Mean-field theory and entanglement in the Ising model in a tilted field on a triangle

Each site has a spin ½ with Pauli matrices X, Y, Z, and a string is a product of these. Is the lowest energy of a product of single-site states also a lower bound on the lowest eigenvalue E₀?
  (a) H = 2Z₁Z₂ + 2Z₁Z₃ + 2Z₂Z₃ − 5X₁ − 5X₂ − 5X₃ − 2Z₁ − 2Z₂ − 2Z₃
  (b) H = −3Z₁Z₂ − 3Z₁Z₃ − 3Z₂Z₃ − 4X₁ − 4X₂ − 4X₃ − Z₁ − Z₂ − Z₃

Bounds are rounded outwards (lower ones down, upper ones up). Percentages come from the rounded numbers as printed.

(a) Such a product, with Bloch vectors (xᵢ, yᵢ, zᵢ), has the energy E = 2z₁z₂ + 2z₁z₃ + 2z₂z₃ − 5x₁ − 5x₂ − 5x₃ − 2z₁ − 2z₂ − 2z₃. Each vector has length at most 1, so with one Lagrange multiplier for each site,
  L = 6(x₁² + z₁²) + 6(x₂² + z₂²) + 6(x₃² + z₃²) ≤ 18,
and completing the squares gives
  2E + L + 137/10 = (1/6)(6x₁ − 5)² + (1/6)(6x₂ − 5)² + (1/6)(6x₃ − 5)² + (2/3)(3z₁ + z₂ + z₃ − 1)² + (1/3)(4z₂ + z₃ − 1)² + (1/5)(5z₃ − 1)².
So every product of single-site states, and every mixture of them, has E ≥ −(18 + 137/10)/2 = −15.85.

Now allow entanglement, and take the state (unnormalized, with Z = 1 on ↑):
  5|↑↑↑⟩ + 5|↑↑↓⟩ + 5|↑↓↑⟩ + 4|↑↓↓⟩ + 5|↓↑↑⟩ + 4|↓↑↓⟩ + 4|↓↓↑⟩ + 2|↓↓↓⟩ on sites 1, 2 and 3, with ⟨X₁⟩ = ⟨X₂⟩ = ⟨X₃⟩ = 73/76, ⟨Z₁⟩ = ⟨Z₂⟩ = ⟨Z₃⟩ = 15/76, ⟨Z₁Z₂⟩ = ⟨Z₁Z₃⟩ = ⟨Z₂Z₃⟩ = −3/38
This gives ⟨H⟩ = 2·(−3/38) + 2·(−3/38) + 2·(−3/38) − 5·(73/76) − 5·(73/76) − 5·(73/76) − 2·(15/76) − 2·(15/76) − 2·(15/76) = −1221/76 ≤ −16.0657. That is 1.4% deeper than the bound on products. So mean-field theory gives no lower bound, and every ground state is entangled.

On any set of mutually anticommuting strings P, Σ⟨P⟩² ≤ 1, because the operator Σ⟨P⟩P has the mean Σ⟨P⟩² and squares to that same number. These inequalities can be added with weights. The weighted sets
  1 × {X₁, Z₁}
  1 × {X₂, Z₂}
  1 × {Z₁Z₂, X₁}
  1 × {X₃, Z₃}
  1 × {Z₁Z₃, X₃}
  1 × {Z₂Z₃, X₂}
add up to ⟨Z₁Z₂⟩² + ⟨Z₁Z₃⟩² + ⟨Z₂Z₃⟩² + 2⟨X₁⟩² + 2⟨X₂⟩² + 2⟨X₃⟩² + ⟨Z₁⟩² + ⟨Z₂⟩² + ⟨Z₃⟩² ≤ 6. By Cauchy–Schwarz, with each squared coupling divided by its coefficient in that sum,
  ⟨H⟩² ≤ 6·(4 + 4 + 4 + 25/2 + 25/2 + 25/2 + 4 + 4 + 4) = 369,
so all states have ⟨H⟩ ≥ −3√41 ≥ −19.2094.

Hence −19.2094 ≤ E₀ ≤ −16.0657, a gap of 20% of the trial energy's depth below the spectrum's mean (at 0). Numerically (uncertified) E₀ ≈ −16.1020, so the lower bound has 99% of the slack.

(b) Here E = −3z₁z₂ − 3z₁z₃ − 3z₂z₃ − 4x₁ − 4x₂ − 4x₃ − z₁ − z₂ − z₃. With
  L = (22/3)(x₁² + z₁²) + (22/3)(x₂² + z₂²) + (22/3)(x₃² + z₃²) ≤ 22,
we have
  2E + L + 387/44 = (2/33)(11x₁ − 6)² + (2/33)(11x₂ − 6)² + (2/33)(11x₃ − 6)² + (1/66)(22z₁ − 9z₂ − 9z₃ − 3)² + (31/858)(13z₂ − 9z₃ − 3)² + (31/156)(4z₃ − 3)².
So every product of single-site states has E ≥ −(22 + 387/44)/2 = −1355/88 ≥ −15.3978.

Now allow entanglement, and take the state:
  7|↑↑↑⟩ + 2|↑↑↓⟩ + 2|↑↓↑⟩ + |↑↓↓⟩ + 2|↓↑↑⟩ + |↓↑↓⟩ + |↓↓↑⟩ + |↓↓↓⟩ on sites 1, 2 and 3, with ⟨X₁⟩ = ⟨X₂⟩ = ⟨X₃⟩ = 38/65, ⟨Z₁⟩ = ⟨Z₂⟩ = ⟨Z₃⟩ = 51/65, ⟨Z₁Z₂⟩ = ⟨Z₁Z₃⟩ = ⟨Z₂Z₃⟩ = 9/13
This gives ⟨H⟩ = −3·(9/13) − 3·(9/13) − 3·(9/13) − 4·(38/65) − 4·(38/65) − 4·(38/65) − 51/65 − 51/65 − 51/65 = −78/5 = −15.6. That is 1.3% deeper than the bound on products, so the ground state is entangled.

The weighted sets
  1 × {X₁, Z₁}
  1 × {X₂, Z₂}
  3 × {Z₁Z₂, X₁}
  1 × {X₃, Z₃}
  3 × {Z₁Z₃, X₃}
  3 × {Z₂Z₃, X₂}
add up to 3⟨Z₁Z₂⟩² + 3⟨Z₁Z₃⟩² + 3⟨Z₂Z₃⟩² + 4⟨X₁⟩² + 4⟨X₂⟩² + 4⟨X₃⟩² + ⟨Z₁⟩² + ⟨Z₂⟩² + ⟨Z₃⟩² ≤ 12. By Cauchy–Schwarz,
  ⟨H⟩² ≤ 12·(9/3 + 9/3 + 9/3 + 16/4 + 16/4 + 16/4 + 1 + 1 + 1) = 288,
so all states have ⟨H⟩ ≥ −12√2 ≥ −16.9706.

Hence −16.9706 ≤ E₀ ≤ −15.6, a gap of 8.8% of the trial energy's depth below the spectrum's mean (at 0). Numerically E₀ ≈ −15.6228, so the lower bound has 98% of the slack.